Stability against breakup of t p p̄ μ⁻

Four point charges move in continuous three-dimensional space, with H = Σ pᵢ²/2mᵢ + Σᵢ<ⱼ qᵢqⱼ/rᵢⱼ and ħ = 1. Particles 1 to 4 are t, p, p̄, μ⁻, with charges +1, +1, −1, −1 and masses 26.58, 8.88, 8.88, 1 in muon masses, so that energies are in muonic hartree. Only Coulomb forces act, and nothing decays. E is the bottom of the spectrum, at zero total momentum. Labels such as 13 name groups of particles. Is there a bound state, and by how much?

All bounds are rounded outwards (lower ones down, upper ones up). Percentages come from the printed numbers and, except the first trial function's, are rounded down.

By the HVZ theorem the continuum starts at the lowest breakup into two fragments. A trial energy proves binding only against lower bounds on those. A fragment with no attraction counts as 0, and a pair with attraction −g/r and ν = 1/mᵢ + 1/mⱼ has −g²/(2ν). Triples are bounded below by a verified local energy (Barta) or by their pairs. Upper bounds come from Gaussians or from their own breakups. Rounded outwards:
13 (t p̄): g = 1, ν = 1/26.58 + 1/8.88, energy [−3.328122, −3.328121]
14 (t μ⁻): g = 1, ν = 1/26.58 + 1, energy [−0.481871, −0.481870]
23 (p p̄): g = 1, ν = 1/8.88 + 1/8.88, energy −2.22
24 (p μ⁻): g = 1, ν = 1/8.88 + 1, energy [−0.449393, −0.449392]
123 (t p p̄): [−3.339920, −3.328121], not shown to be below its pair 13
124 (t p μ⁻): [−0.521295, −0.519863], at least 7.8% below its pair 14
134 (t p̄ μ⁻): [−3.334560, −3.328121], not shown to be below its pair 13
234 (p p̄ μ⁻): [−2.223040, −2.220000], not shown to be below its pair 23

The breakups are:
fragments | their charges | energy
13 + 24 | 0, 0 | [−3.777515, −3.777513]
134 + 2 | −1, +1 | [−3.334560, −3.328121]
123 + 4 | +1, −1 | [−3.339920, −3.328121]
14 + 23 | 0, 0 | [−2.701871, −2.701870]
234 + 1 | −1, +1 | [−2.223040, −2.220000]
124 + 3 | +1, −1 | [−0.521295, −0.519863]
12 + 34 | +2, −2 | 0
The lowest is 13 + 24.

A first trial function is exp(−Σ aᵢⱼrᵢⱼ²), with a₁₃ = 13, a₁₄ = 0.0038, a₂₃ = 0.038, a₂₄ = 0.23 and the rest zero. Its kinetic energy is (3/2)Σaν ≈ (3/2)(13 × 0.1502 + 0.0038 × 1.038 + 0.038 × 0.2252 + 0.23 × 1.113) ≈ 3.33. Each ⟨1/r⟩ is √(8/(πΩ)), where Ω is the pair's resistance in a network of conductances aᵢⱼ: Ω₁₂ = 24.02, Ω₁₃ = 0.07690, Ω₁₄ = 27.53, Ω₂₃ = 23.96, Ω₂₄ = 4.284, Ω₃₄ = 27.46. The potential energy is 0.3256 − 5.754 − 0.3041 − 0.3260 − 0.7710 + 0.3045 ≈ −6.53. The total, about −3.20, is 15% short of −3.777515.

Sums of such Gaussians, with every aᵢⱼ locally optimized as a random search adds terms, under a growing cap on their widths, give in ball arithmetic the upper bounds U. Margins are relative, and rounded down.
Gaussians | U | margin below −3.777515 | seconds
1 | −3.2045 | −15.2% | 0.07
3 | −3.6880 | −2.37% | 0.3
8 | −3.7682 | −0.247% | 0.9
20 | −3.776920 | −0.0158% | 1.8
60 | −3.777409 | −0.00281% | 3.6
200 | −3.777470 | −0.00120% | 13

The best U stays 4.3×10⁻⁵ above the fragments' upper bound, with ⟨r₃₄⟩ = 58 in the last trial state. So no binding is found, though these bounds don't exclude it. A separate splitting of H into triples gives E ≥ −3.949, so the binding energy is at most 0.172.